Making a bootstrap see the offset charge of a Cooper-pair box with Josephson energy −2 cos φ

An island has H = 4(n − g)² + V in units of e²/2C, with V = −2 cos φ and offset charge g = 0.5. The phase has period 2π, and n = −i d/dφ counts Cooper pairs, with no cut-off. Bound the ground energy E₀.

Bounds, including those on the charging energy, ε and the shift, are rounded outwards (lower ones down, upper ones up). Gaps and percentages come from the printed numbers.

The charging energy is 4n² − 4n + 1. With u = exp(iφ), n − g has the same commutators as n, so squares alone can't prove more than the ground energy at g = 0. But charges are integers, which makes P = n(n − 1) nonnegative.

Subtracting
  2.5n(n − 1)
leaves the charging energy 1.5n² − 1.5n + 1, which is at least 0.625 for all real n. Its offset can only raise the energy, so E₀ ≥ 0.625 + min ε, where ε is the local energy of any exp F under 1.5n² + V. Take
  F = 0.7 cos φ
  ∂F = −0.7 sin φ
  ε = −0.3675 − 0.95 cos φ + 0.3675 cos 2φ
A sum of squares proves ε ≥ −1.05, so E₀ ≥ −0.425. With more harmonics,
  F = 0.88 cos φ − 0.04 cos 2φ
  ε = −0.5856 − 0.5744 cos φ + 0.3408 cos 2φ − 0.1056 cos 3φ + 0.0048 cos 4φ
Now ε ≥ −0.96, so E₀ ≥ −0.335. On the charge states −1, 0, 1, 2,
  H = [9, −1, 0, 0; −1, 1, −1, 0; 0, −1, 1, −1; 0, 0, −1, 9],
and the vector (0.11, 1, 1, 0.11) gives E₀ ≤ −0.10977.

Level L imposes ⟨O†O⟩ ≥ 0 on products of up to L of V's exponentials, or up to L − 1 and one charge, and ⟨O†PO⟩ ≥ 0 on products of up to L − 1. The duals are checked exactly. The gap is the distance to the best upper bound, relative to the shift E₀(g) − E₀(0) ≈ 0.345.

L | free moments | lower bound without P | with P | gap | seconds
1 | 5 | −0.67 | −0.42 | 0.90 | 0.02
2 | 11 | −0.4677 | −0.1139 | 0.011 | 0.02
3 | 17 | −0.45569 | −0.110284 | 1.0×10⁻⁴ | 0.03
4 | 23 | −0.455158 | −0.11024909 | 8.1×10⁻⁷ | 0.05

A trial state with |n| ≤ 30 gives E₀ ≤ −0.11024881. At g = 0, the last bound without P and a similar trial state put E₀(0) in [−0.455158, −0.45513860], so the shift lies in [0.3448895, 0.3449092]. At level 2 the heaviest term with P is about 2.7 O†PO, with O ≈ 1 − 0.1u − 0.1u⁻¹, rounded to tenths and without any smaller terms.

kept at level 2 (selected cases) | lower bound | part of the full gain
no P | −0.4677 | 0%
only ⟨P⟩ ≥ 0 | −0.2748 | 54.5%
everything | −0.1139 | 100%

The last optimum without P has ⟨n⟩ = g and ⟨n(n − 1)⟩ = −0.15, which no integer charge allows.

As the offset varies:

g | E₀, from level 2 and a trial state
0.1 | [−0.448, −0.429]
0.2 | [−0.378, −0.356]
0.3 | [−0.271, −0.253]
0.4 | [−0.1607, −0.1537]